Second-order bounds on the electric field gradient at O in HOCu

HOCu lies in the yz plane, with z pointing from O to Cu and H on the +y side. It has O–H = 0.97 Å, O–Cu = 1.78 Å and ∠HOCu = 107°. Ĥ is the Coulomb Hamiltonian of 6 electrons (32 more are frozen) in 10 orbitals: 13a′² 5a″² 14a′² of Hartree–Fock (RHF) in def2-TZVP, and the span of their 7 most occupied MP2 natural virtuals. Its rounded integrals define a finite-basis problem, not the continuum one. Energies are in Eh, with totals counted from E(RHF) = −1714.385 Eh. The Fock levels are 13a′ −0.470 (58% on Cu), 5a″ −0.382 (90% on O), 14a′ −0.377 (67% on O), 15a′ 0.547, 16a′ 0.873, 6a″ 0.908, 17a′ 1.188, 18a′ 1.675, 7a″ 1.800 and 19a′ 1.915. Percentages are uncertified weights of orbitals on atoms and, below, of vectors in excitations i → a of the RHF determinant (only the largest are listed).

ψ is the lowest of 2528 ¹A′ states (in Cs), and A is the electric field gradient at O, Σq(3x² − r²)/r⁵ over all other charges q, about that nucleus (in a.u.). Operators are projected on these states. Enclose ⟨A⟩ in ψ with a width quadratic in the error of the trial states φ: configuration interaction truncated by excitation rank. A sharp floor under the second level may be used. Bounds are rounded outwards. Widths are taken from the printed bounds; other table entries, intermediate steps and diagnostics use unrounded values.

As exceptions, shares of the width and ratios quoted in the text come from the printed numbers. The bound s on the sine of φ's angle to ψ is rounded up.

The one-electron matrix of A has the rounded eigenvalues −8.19, −0.66, −0.22, …, 0.27, 2.69, 3.82, and the nuclei and frozen electrons add 1.42. Filling the unrounded ones from either end with 3 pairs gives A₋ = −16.8 ≤ A ≤ A₊ = 15. The second ¹A′ level (78% 14a′ → 15a′), rounded down, is β = 0.527. A verified Cholesky factorization of Ĥ − β plus a rank-one term proves that only ψ lies below it (this step needs the whole matrix, and is not timed below). Let E and a be the means in φ, r = (Ĥ − E)φ, σ = ‖r‖ and f = (A − a)φ. By Temple and Eckart, the sine of φ's angle to ψ is at most s = σ/√(σ² + (β − E)²).

For x ⊥ φ, subtracting [Ĥ, |x⟩⟨φ| − |φ⟩⟨x|] from A leaves ⟨A⟩ unchanged since ψ is an eigenstate (the hypervirial theorem). In φ, the mean becomes a′ = a − 2⟨r, x⟩ and the spread ρ = ‖f − Kx‖, where K is Ĥ − E projected off φ. Splitting ψ along and across φ then puts ⟨A⟩ between a′ ∓ 2sρ + s²(A∓ − a′ ∓ 2σ‖x‖), and solving Kx ≈ f removes the term linear in s.

CISDTQ has E = −0.0764 and σ = 0.01001, so s = 0.01001/√(0.01001² + 0.6034²) ≈ 0.0166. It has a = −1.19503, ‖f‖ = 6.069 and ⟨r, f⟩ = 5.99×10⁻⁵. On f, K has mean 0.95173 and root mean square 1.0076, so the best multiple is x = (0.95173/1.0076²) f = 0.937 f, with ρ = 6.069×√(1 − (0.95173/1.0076)²) ≈ 1.99. With x minimizing ρ among m vectors f, Kf, …:
m | ms | ρ | ‖x‖ | a′ | 2sρ | lower | upper
0 | – | 6.07 | 0 | −1.19503 | 0.201 | −1.41 | −0.98
1 | 21 | 1.99 | 5.69 | −1.19514 | 0.0661 | −1.27 | −1.12
2 | 35 | 0.941 | 6.63 | −1.19502 | 0.0312 | −1.231 | −1.159
4 | 56 | 0.371 | 7.01 | −1.19500 | 0.0123 | −1.212 | −1.178
8 | 79 | 0.0488 | 7.15 | −1.19505 | 0.00162 | −1.202 | −1.188
16 | 110 | 0.000824 | 7.16 | −1.19505 | 2.73×10⁻⁵ | −1.1995 | −1.1905

At m = 16 the bounds are −1.19505 − 2.73×10⁻⁵ − 0.000275×(15.60 + 0.14) and −1.19505 + 2.73×10⁻⁵ + 0.000275×(16.20 + 0.14). The two terms in ρ are then 0.61% of the width, against 93% at m = 0. The last x is 62% 5a″ → 6a″, 23% 14a′ → 15a′ and 7.0% 13a′ → 16a′, and its largest contributions to a′ − a are −3.4×10⁻⁵ (13a′² 5a″ 14a′² → 15a′ 16a′² 6a″ 18a′), −1.8×10⁻⁵ (13a′² 5a″ 14a′² → 15a′² 16a′² 6a″) and 1.7×10⁻⁵ (13a′² 5a″² 14a′ → 15a′ 16a′² 6a″²).

Diagonalization gives −1.1950, from which these errors are counted. Each row uses the first m within 15% of its best width, and the last column divides its width by 0.0540, the distance from RHF's −1.2490 to the uncertified true −1.1950 (A₋ or A₊ marks a bound no better than that):
φ | dimension | σ | s | error of a | of the last a′ | width at m = 0 | m used | lower | upper | relative width
RHF | 1 | 0.455 | 0.654 | −0.054 | 0.0089 | 30 | 2 | −13 | 11 | 440
CISD | 136 | 0.0903 | 0.149 | 0.0010 | 0.00018 | 4.4 | 8 | −1.59 | −0.79 | 15
CISDT | 604 | 0.0837 | 0.138 | −0.0026 | 3.9×10⁻⁵ | 4.0 | 8 | −1.54 | −0.84 | 13
CISDTQ | 1528 | 0.0100 | 0.0166 | 1.5×10⁻⁵ | −1.3×10⁻⁶ | 0.43 | 16 | −1.1995 | −1.1905 | 0.17
CISDTQ5 | 2268 | 0.00534 | 0.00885 | −1.3×10⁻⁵ | −3.9×10⁻⁷ | 0.23 | 16 | −1.1963 | −1.1937 | 0.048

From CISD to CISDTQ5, s falls 17-fold, the plain width 19-fold and the corrected one 310-fold. The RHF value, −1.24897, is first excluded by CISDTQ, and CISDTQ5 proves that correlation in this space raises ⟨A⟩ by 0.0526 to 0.0553 a.u. ⟨A⟩ is negative, as CISD is the first to prove. Of the uncertified shift, 0.0540, changes of occupation (chiefly 13a′ −0.013, 5a″ −0.024, 14a′ −0.025, 15a′ +0.017 and 6a″ +0.019) supply −0.0045. The other 0.0585 is off-diagonal, A_pq times the density matrix, with its largest terms from 5a″–6a″ (2×3.69×0.00424 ≈ 0.031), 13a′–16a′ (2×1.08×0.0132 ≈ 0.029) and 14a′–18a′ (2×0.892×0.00697 ≈ 0.012).

Changing ∠HOCu from 107°, with new orbitals, CISDTQ5 gives:
∠HOCu | RHF | range | s | m | ρ | a′ | lower | upper
90° | −1.319 | [−16.7, 14.6] | 0.0090 | 16 | 0.00053 | −1.2221 | −1.2234 | −1.2208
120° | −1.181 | [−16.9, 15.2] | 0.0090 | 16 | 0.00089 | −1.1520 | −1.1534 | −1.1507
140° | −1.064 | [−17, 15.3] | 0.0089 | 16 | 0.0011 | −1.0576 | −1.0590 | −1.0563
160° | −0.965 | [−17, 15.3] | 0.0086 | 16 | 0.0011 | −0.9657 | −0.9669 | −0.9644

So ⟨A⟩ rises at each step from 90° to 160°.